A trapped particle with a non-parabolic dispersion

(a) A particle in three dimensions has the energy K + 9r², with ħ = 1 and K = 36p² − 36/(1 + p²) − 36/(1 + p²)², where p is the size of its momentum. Enclose its lowest level, written 9E₀.
(b) Enclose its lowest level with angular momentum ℓ = 1, written 9E₀. The rest is as in (a).

Bounds are rounded outwards (lower ones down, upper ones up). Gaps and percentages come from the rounded numbers as printed.

(a) In momentum space the trap acts as the kinetic energy and K as the potential. Renaming p as r and dividing by 9 gives H = −∇² + V. Here V = 4r² − 4/(1 + r²) − 4/(1 + r²)². The ground state has no node, so work among radial states. Here ∇²ψ = ψ″ + 2ψ′/r, with weight r². Put y = 1/(1 + r²) ∈ (0, 1], so that y′ = −2ry², r² = 1/y − 1 and V = 4/y − 4 − 4y − 4y².

For real W(r), integrating ‖ψ′ + Wψ‖² by parts gives H = A†A + U, with A = d/dr + W and U = V + div W − W², where div W = W′ + 2W/r. As A†A ≥ 0, E₀ ≥ inf U, and a number lies under U if the difference can be written with no negative term.

With W = ary, U = 4/y − 4 + (−a² + a − 4)y + (a² + 2a − 4)y², and inf U is largest near a = 3.64. For W = 4ry,
  div W = 4y + 8y² and W² = 16y − 16y²
  U = 4/y − 4 − 16y + 20y²
  y(U − 1/6) = 4 − 25y/6 − 16y² + 20y³ = 20y(y − 5/8)² + 9(y − 2/3)² + y/48 ≥ 0
so E₀ ≥ 1/6 > 0.16.

Upper bound. The mean energy of any trial state is at least E₀. The state ψ = y^a has ⟨yⁿ⁺¹⟩/⟨yⁿ⟩ = (4a + 2n − 3)/(2(2a + n)), and kinetic energy 3a(4a − 3)/(2(2a + 1)). So ⟨H⟩ = 3a(4a − 3)/(2(2a + 1)) + 8(2a − 1)/(4a − 5) − 4 − (4a − 3)/a − (4a − 1)(4a − 3)/(2a(2a + 1)), which has a minimum near a = 2.55, and a = 5/2 gives E₀ ≤ 35/8 + 32/5 − 4 − 14/5 − 21/10 = 15/8 < 1.88.

A more flexible state does better. Take ψ = (1 − 3y/4)φ with φ = y^(13/4), so that ψ′/φ = r(51y²/8 − 13y/2). Averaging over the normalized φ², ⟨yⁿ⁺¹⟩/⟨yⁿ⟩ = 2(n + 5)/(2n + 13), so ⟨1/y⟩ = 11/8, ⟨y⟩ = 10/13, ⟨y²⟩ = 8/13, ⟨y³⟩ = 112/221 and ⟨y⁴⟩ = 1792/4199. Then
  norm = ⟨1 − 3y/2 + 9y²/16⟩ = 1 − 15/13 + 9/26 = 5/26
  kinetic = ⟨169y/4 − 1001y²/8 + 7905y³/64 − 2601y⁴/64⟩ = 65/2 − 77 + 3255/52 − 4284/247 = 743/988
  potential = ⟨4/y − 10 + 17y/4 − y²/4 + 15y³/4 − 9y⁴/4⟩ = 11/2 − 10 + 85/26 − 2/13 + 420/221 − 4032/4199 = −1866/4199
and E₀ ≤ (743/988 − 1866/4199)/(5/26) = 5167/3230 < 1.60.

So 0.16 ≤ E₀ ≤ 1.60, a gap of 15% of the zero-point energy (9.51). Numerically (uncertified) E₀ ≈ 1.505. On the same scale the lower bound misses it by 14%, and the upper bounds 1.88 and 1.60 by 3.9% and 1.0%.

(b) Here V = 4r² − 4/(1 + r²) − 4/(1 + r²)². Writing ψ = rYf(r), with Y a spherical harmonic, makes f a radial function in 5 dimensions, with ∇²f = f″ + 4f′/r and weight r⁴.

For real W(r), integrating ‖f′ + Wf‖² by parts gives H = A†A + U, with A = d/dr + W and U = V + div W − W², where div W = W′ + 4W/r.

With W = ary, U = 4/y − 4 + (−a² + 3a − 4)y + (a² + 2a − 4)y², and inf U is largest near a = 4.27. For W = 4ry,
  div W = 12y + 8y² and W² = 16y − 16y²
  U = 4/y − 4 − 8y + 20y²
  y(U − 24/5) = 4 − 44y/5 − 8y² + 20y³ = 20y(y − 3/5)² + 16(y − 1/2)² ≥ 0
so E₀ ≥ 24/5 = 4.8.

Upper bound. The state f = y^a has ⟨yⁿ⁺¹⟩/⟨yⁿ⟩ = (4a + 2n − 5)/(2(2a + n)), and kinetic energy 5a(4a − 5)/(2(2a + 1)). So ⟨H⟩ = 5a(4a − 5)/(2(2a + 1)) + 8(2a − 1)/(4a − 7) − 4 − (4a − 5)/a − (4a − 5)(4a − 3)/(2a(2a + 1)), which has a minimum near a = 2.95, and a = 3 gives E₀ ≤ 15/2 + 8 − 4 − 7/3 − 3/2 = 23/3 < 7.67.

A more flexible state does better. Take f = (1 − 7y/8)φ with φ = y^(15/4), so that f′/φ = r(133y²/16 − 15y/2). Averaging over the normalized φ², ⟨yⁿ⁺¹⟩/⟨yⁿ⟩ = 2(n + 5)/(2n + 15), so ⟨1/y⟩ = 13/8, ⟨y⟩ = 2/3, ⟨y²⟩ = 8/17, ⟨y³⟩ = 112/323 and ⟨y⁴⟩ = 256/969. Then
  norm = ⟨1 − 7y/4 + 49y²/64⟩ = 1 − 7/6 + 49/136 = 79/408
  kinetic = ⟨225y/4 − 2895y²/16 + 49609y³/256 − 17689y⁴/256⟩ = 75/2 − 2895/34 + 18277/272 − 931/51 = 1055/816
  potential = ⟨4/y − 11 + 97y/16 − y²/16 + 63y³/16 − 49y⁴/16⟩ = 13/2 − 11 + 97/24 − 1/34 + 441/323 − 784/969 = 177/2584
and E₀ ≤ (1055/816 + 177/2584)/(79/408) = 21107/3002 < 7.04.

So 4.80 ≤ E₀ ≤ 7.04, a gap of 15% of the height above the bottom of the well (14.8). Numerically (uncertified) E₀ ≈ 6.765. On the same scale the lower bound misses it by 13%, and the upper bounds 7.67 and 7.04 by 6.1% and 1.9%.